Exactly solvable pieces for the spin-1/2 Heisenberg model on the square-kagome lattice with centred squares, J = (1, 1, 1)

Spins 1/2 sit on the infinite square-kagome lattice with centred squares. Its 2D cell has seven sites (A1 to A4, B1, B2, C), and B1(0,−1) is B1 shifted by (0,−1) cells. Each cell's 16 bonds form three symmetry classes:
class 1, J₁ = 1: A1–B1, A1–B2, A2–B1(0,−1), A2–B2(1,0), A3–B1(0,−1), A3–B2, A4–B1, A4–B2(1,0) (making a connected net)
class 2, J₂ = 1: A1–A3, A1–A4, A2–A3, A2–A4 (making squares)
class 3, J₃ = 1: A1–C, A2–C, A3–C, A4–C (spokes, making four-arm stars)
H = Σ J Sᵢ·Sⱼ counts each bond once, with ħ = 1. Bound the ground-state energy per site, e.

Decimal bounds are rounded outwards (lower ones down, upper ones up). Gaps and percentages come from the printed numbers.

Let cₖ be the mean of ⟨S·S⟩ over class k. The classes have 8/7, 4/7 and 4/7 bonds per site, so e = (8/7)c₁ + (4/7)c₂ + (4/7)c₃. An operator inequality on a small piece, averaged over its symmetry copies, constrains c₁, c₂ and c₃ in any state. Minimizing e under such constraints gives a lower bound. A piece's sites are numbered as listed, and a sum of spins shares its letter with its quantum number.

Single bonds allow −3/4 ≤ c₁, c₂, c₃ ≤ 1/4, so e ≥ −12/7, with the optimum c = (−3/4, −3/4, −3/4).

Stars.
(a) On the four-arm star {B1, A1, A4, A2(0,1), A3(0,1)}, K = S₂+S₃+S₄+S₅ and T = S₁+K give S₁·K = (1/2)T(T+1) − (1/2)K(K+1) − 3/8, with minimum −3/2 at (K, T) = (2, 3/2) (next −1 at (1, 1/2), then 0 at (0, 1/2)). Its four bonds of class 1 give 4c₁ ≥ −3/2, which the last optimum's −3 violates.
(b) The four-arm star {C, A1, A2, A3, A4} has the levels of (a). Its four bonds of class 3 give 4c₃ ≥ −3/2, which the last optimum's −3 violates.
(c) On the five-arm star {A1, A3, A4, B1, B2, C}, K = S₂+…+S₆ and T = S₁+K give S₁·K = (1/2)T(T+1) − (1/2)K(K+1) − 3/8, with minimum −7/4 at (K, T) = (5/2, 2) (next −5/4 at (3/2, 1), then −3/4 at (1/2, 0)). Its bonds 1–4, 1–5 (class 1), 1–2, 1–3 (class 2) and 1–6 (class 3) give 2c₁ + 2c₂ + c₃ ≥ −7/4, which the last optimum's −15/4 violates.
By (a), (b) and (c), e = (1/7)(4c₁) + (1/14)(4c₃) + (2/7)(2c₁ + 2c₂ + c₃) ≥ −3/14 − 3/28 − 1/2 = −23/28, now at c = (−3/8, −5/16, −3/8).

Simplices.
(d) On the triangle {A1, A3, B2}, T = S₁+S₂+S₃ gives S₁·S₂ + S₁·S₃ + S₂·S₃ = (1/2)T(T+1) − 9/8, with minimum −3/4 at T = 1/2 (next 3/4 at 3/2). Its bonds 1–3, 2–3 (class 1) and 1–2 (class 2) give 2c₁ + c₂ ≥ −3/4, which the last optimum's −17/16 violates.
By (b) and (d), e = (1/7)(4c₃) + (4/7)(2c₁ + c₂) ≥ −3/14 − 3/7 = −9/14, now at c = (−3/8, 0, −3/8).

Complete multipartite pieces gain nothing, as c = (−3/8, 0, −3/8) still satisfies all 4 inequalities kept for these pieces, which aren't listed here.

Pieces with weighted inner bonds.
(e) On the bow tie {B1, A1, A4, A2(0,1), A3(0,1)}, K = S₂+S₃, L = S₄+S₅, M = K+L and T = S₁+M give 2S₁·M + S₄·S₅ + S₂·S₃ = T(T+1) − M(M+1) + (1/2)L(L+1) + (1/2)K(K+1) − 9/4, with minimum −5/2 at (K, L, M, T) = (0, 1, 1, 1/2) and (1, 1, 2, 3/2) (next −3/2 at (0, 0, 0, 1/2) and (1, 1, 1, 1/2)), up to swapping like groups of sites. Its bonds 1–2, 1–3, 1–4, 1–5 (class 1) and 2–3, 4–5 (class 2), counted with their weights, give 8c₁ + 2c₂ ≥ −5/2, which the last optimum's −3 violates.
The new optimum also rests on a piece of an earlier kind.
(f) The triangle {A1, A4, C} has the levels of (d). Its bonds 1–2 (class 2) and 1–3, 2–3 (class 3) give c₂ + 2c₃ ≥ −3/4, which the last optimum's −3/4 just meets.
By (f) and (e), e = (2/7)(c₂ + 2c₃) + (1/7)(8c₁ + 2c₂) ≥ −3/14 − 5/14 = −4/7, now at c = (−1/4, −1/4, −1/4).

Trial states give upper bounds.
Point the spins in a plane, with A1 at 0°, A2 at 0°, A3 at 90°, A4 at 90°, B1 at 225°, B2 at 225°, C at 225° in every cell. Then c₁ = (1/4)cos 135°, c₂ = (1/4)cos 90° and c₃ = (1/4)cos 135°, so e ≤ −0.3030.
Put B1, B2 and C down and A1, A2, A3 and A4 up in every cell. Then 8 of 8, 0 of 4 and 4 of 4 bonds are antiparallel, so c = (−1/4, 1/4, −1/4) and e ≤ −2/7 < −0.2857.
On each antiparallel bond, with i up and j down, now apply exp(−2iθ SˣᵢSʸⱼ), and write s = sin θ, u = cos θ. These gates commute, and a partner of spin S shortens a site's mean spin by u^(2S). Summing 2S over a site's partners gives m = 3 (A1, A2, A3, A4) and 4 (B1, B2, C). With g = uᵐ⁻¹, a gated bond's ⟨S·S⟩ is multiplied by gᵢgⱼ + s(gᵢ + gⱼ), and any other's by u^(2S) for each partner that its ends don't share:
  c₁ = −(1/4)u⁵ − (1/4)su² − (1/4)su³
  c₂ = (1/4)u²
  c₃ = −(1/4)u⁵ − (1/4)su² − (1/4)su³
At s = 0.34, c ≈ (−0.32976, 0.22110, −0.32976) and e ≤ −0.4389.
Or isolate the braced squares {A1, A3, B2, C} and {A1(0,1), C(0,1), A3(0,1), A4(0,1)} and the bonds {A2, B1(0,−1)}, {A4, B2(1,0)} and {B1, A2(0,1)}, repeated by (1,1) and (1,−1). Rotation-averaged ground states make all other bonds vanish. On {A1, A3, B2, C}, K = S₃+S₄ and T = S₁+S₂+K give S₁·S₂ + S₁·K + S₂·K = (1/2)T(T+1) − (1/2)K(K+1) − 3/4, with minimum −7/4 at (K, T) = (1, 0). So e ≤ (−2 × 7/4 − 3 × 3/4)/14 = −23/56 < −0.4107.

Each row keeps the pieces above it, except in the last column. Gaps run from the exact fractions above to the −0.4389 of the gated state, relative to its magnitude.
pieces added | inequalities kept for these pieces (the strongest for each left side) | e ≥ | gap | e ≥ from these and single bonds
single bonds | 6 | −1.7143 | 291% | −1.7143
stars | 14 | −0.8215 | 87% | −0.8215
simplices | 2 | −0.6429 | 46% | −0.7143
complete multipartite pieces | 4 | −0.6429 | 46% | −1.1429
pieces with weighted inner bonds | 55 | −0.5715 | 30% | −0.5715
The last column also rests on:
  4c₂ + 4c₃ ≥ −2, from equal weights on the square pyramid {C, A1, A2, A3, A4}
  2c₂ + 4c₃ ≥ −3/2, from weights 2 (3–4) and 1 (1–3, 1–4, 2–3, 2–4) on the braced square {A1, A2, A3, C}
  for simplices, e = (2/7)(−c₂) + (4/7)(2c₁ + c₂) + (2/7)(c₂ + 2c₃) ≥ −1/14 − 3/7 − 3/14 = −5/7
  for complete multipartite pieces, e = (8/7)c₁ + (1/7)(4c₂ + 4c₃) ≥ −6/7 − 2/7 = −8/7
  for pieces with weighted inner bonds, e = (1/7)(2c₂ + 4c₃) + (1/7)(8c₁ + 2c₂) ≥ −3/14 − 5/14 = −4/7
Of the inequalities kept in all rows together, 67 aren't printed above, as no bound in the table needs them.

So −0.5715 ≤ e ≤ −0.4389. The gated state leaves slack 0.3116 in (f) and 0.3041 in (e). Multiplied by 2/7 and 1/7, that is 67% and 33% of the gap of 0.1326. With e ≤ −0.4389, single bonds and the lettered inequalities force −0.375 ≤ c₁ ≤ −0.018; c₂ ≥ −0.714; −0.375 ≤ c₃ ≤ −0.018.